Young-diagram inequalities for the SU(3) checkerboard ladder

For each n ∈ ℤ, the sites aₙ, bₙ, cₙ and dₙ have three states (colours), P swaps two sites, and

H = Σₙ [2 [P(aₙ, cₙ) + P(bₙ, dₙ) + P(cₙ, aₙ₊₁) + P(dₙ, bₙ₊₁) + P(aₙ, bₙ) + P(cₙ, dₙ)] + P(aₙ, dₙ) + P(bₙ, cₙ)].

Bound the ground-state energy per cell, e, in exact rationals.

Bounds and percentage ranges are rounded outwards (lower ends down, upper ends up), but values after ≈ are rounded to the nearest. The gap and percentages come from the printed bounds.

Averaged over n, let x = ⟨P(aₙ, cₙ) + P(bₙ, dₙ)⟩/2, y = ⟨P(cₙ, aₙ₊₁) + P(dₙ, bₙ₊₁)⟩/2, z = ⟨P(aₙ, bₙ) + P(cₙ, dₙ)⟩/2 and u = ⟨P(aₙ, dₙ) + P(bₙ, cₙ)⟩/2, so that e = 4x + 4y + 4z + 2u. A block here is two groups of sites, with one coupling inside each and one between them. The sum P(A) of all swaps in a group equals Σ(column − row) over the boxes of its Young diagram, which has at most three rows and is written by row lengths. The swaps across are P(A; B) = P(A ∪ B) − P(A) − P(B), and α⊗β → γ gives the diagrams of A, B and A ∪ B. A block's lowest level, averaged over its images under the lattice's symmetries, is a linear inequality on the means, and a linear program combines these.

Single bonds give x ≥ −1, y ≥ −1, z ≥ −1 and u ≥ −1, so e ≥ −4 − 4 − 4 − 2 = −14. Such blocks of three gain nothing in x, y, z and u alone.

Blocks of four sites:
- P(a₁, d₁; b₁, c₁) is least for [11]⊗[2] → [211], at −2 + 1 − 1 = −2, tied with [2]⊗[11] → [211] and [2]⊗[2] → [22], so x + z ≥ −1 (the last optimum had −2).
- P(a₁, b₁, c₁, d₁) is least in [211], at −1 − 2 + 1 = −2, so x + z + u ≥ −1 (was −3).
Then e = 2(x + z) + 2(x + z + u) + 4y ≥ −2 − 2 − 4 = −8. An optimal point is x = −1, y = −1, z = 0, u = 0. Such blocks of five or six gain nothing in x, y, z and u alone.

Bring in the uncoupled p = ⟨P(aₙ, aₙ₊₁) + P(bₙ, bₙ₊₁) + P(cₙ, cₙ₊₁) + P(dₙ, dₙ₊₁)⟩/4, which must cancel in the end:
- P(c₁, b₂, d₂, a₃; a₂, c₂) + P(a₂, c₂) is least for [22]⊗[2] → [222], at (−3 − 0 − 1) + 1 = −3, tied with [4]⊗[11] → [411], so x + 2y + 2z + 2u + 2p ≥ −3.
- 2P(a₁, a₂; c₁) − P(a₁, a₂) is least for [11]⊗[1] → [111], at 2(−3 + 1) − (−1) = −3, tied with [2]⊗[1] → [21], so 2x + 2y − p ≥ −3.
- P(c₁, b₂; d₁, a₂) is least for [11]⊗[2] → [211], at −2 + 1 − 1 = −2, tied with [2]⊗[11] → [211] and [2]⊗[2] → [22], so y + z ≥ −1.
Then e = (4/9)(x + 2y + 2z + 2u + 2p) + (8/9)(2x + 2y − p) + (2/3)(x + z) + (10/9)(x + z + u) + (4/3)(y + z) ≥ −4/3 − 8/3 − 2/3 − 10/9 − 4/3 = −64/9 ≈ −7.1111. An optimal point is x = −7/9, y = −7/9, z = −2/9, u = 0, p = −1/9.

Bring in the uncoupled q = ⟨P(cₙ, bₙ₊₁) + P(dₙ, aₙ₊₁)⟩/2 and r = ⟨P(aₙ, bₙ₊₁) + P(bₙ, aₙ₊₁) + P(cₙ, dₙ₊₁) + P(dₙ, cₙ₊₁)⟩/4, which must cancel in the end:
- P(c₁, d₂, a₃; a₂, b₂, c₂) + 2P(a₂, b₂, c₂) is least for [111]⊗[111] → [222], at (−3 + 3 + 3) + 2×(−3) = −3, tied with four others, so 3x + 2y + 3z + 3u + 2p + q + r ≥ −3.
- −2P(b₁, d₁; a₂) + P(b₁, d₁) is least for [11]⊗[1] → [21], at −2(0 + 1) + (−1) = −3, tied with [2]⊗[1] → [3], so x − 2q − 2r ≥ −3.
Then e = (8/21)(3x + 2y + 3z + 3u + 2p + q + r) + (16/21)(2x + 2y − p) + (2/7)(x + z) + (6/7)(x + z + u) + (4/21)(x − 2q − 2r) + (12/7)(y + z) ≥ −8/7 − 16/7 − 2/7 − 6/7 − 4/7 − 12/7 = −48/7 ≈ −6.8571. An optimal point is x = −5/7, y = −5/7, z = −2/7, u = 0, p = 1/7, q = 17/42, r = 31/42.

All two-group blocks of up to six among seven consecutive sites (ordered a₁, b₁, c₁, d₁, a₂, …), with 11 unknowns, give e ≥ −512/75 ≈ −6.8267 from 7 inequalities, a separate certificate that is not printed. The uncoupled p, q and r were picked with hindsight, by trying subsets of the means in this program's certificate.

From above, take products of antisymmetrized blocks. A swap is −1 inside one, and between blocks its mean is the chance of equal colours. Periods of 1, 2 and 3 cells were searched.
- Single sites, repeated every cell: give colour 1 to a₁, d₁, colour 2 to b₁ and colour 3 to c₁. Then x = 0, y = 0, z = 0 and u = (0 + 1)/2 = 1/2, so e ≤ 1.
- Pairs, repeated every cell: antisymmetrize a₁b₁ in colours {1, 2} and c₁d₁ in colours {1, 3}. Then x = 1/4, y = 1/4, z = −1 and u = 1/4, so e ≤ −3/2 = −1.5.
- Up to three sites, repeated every two cells: antisymmetrize a₁b₁c₁ in a singlet, d₁b₂ in colours {1, 2} and a₂c₂d₂ in a singlet. Then x = (−2×1 + 2×1/3)/4 = −1/3, y = (3×1/3 − 1)/4 = 0, z = (−2×1 + 2×1/3)/4 = −1/3 and u = (−2×1 + 2×1/3)/4 = −1/3, so e ≤ −10/3 ≈ −3.3333.

Numerically, weighted clusters of 9 sites certify e ≥ −5.347 (0.5 s for the best cluster tried), and a matrix-product state of bond dimension 32 certifies e ≤ −4.761 (7 s). The gap between the rational bounds −512/75 (from all two-group blocks) and −10/3 is 3.49, about 37% of the best upper bound's depth below the infinite-temperature energy of 14/3. By the numerical bounds, the rational lower bound's own error is 42 to 60% of that gap.

The matrix-product state has x = −0.5147, y = −0.5281, z = −0.2129, u = 0.1308, p = 0.2037, q = 0.2434 and r = 0.4483 (uncertified). Its excess over −48/7, which includes its own error, is the sum of each inequality's slack times its multiplier:

inequality | slack | multiplier | product
3x + 2y + 3z + 3u + 2p + q + r ≥ −3 | 1.2525 | 8/21 | 0.4771
2x + 2y − p ≥ −3 | 0.7107 | 16/21 | 0.5415
x + z ≥ −1 | 0.2724 | 2/7 | 0.0778
x + z + u ≥ −1 | 0.4032 | 6/7 | 0.3456
x − 2q − 2r ≥ −3 | 1.1019 | 4/21 | 0.2099
y + z ≥ −1 | 0.2590 | 12/7 | 0.4440

These products, from the rounded means, add up to 2.0959.

With coupling J on the u bonds, e = 4x + 4y + 4z + 2Ju. Leaving out the uncoupled pairs, the inequalities above give:

J | optimal x, y, z, u | e ≥
0 to 2 | −1, −1, 0, 0 | −8
2 to 8 | 0, −1, 0, −1 | −4 − 2J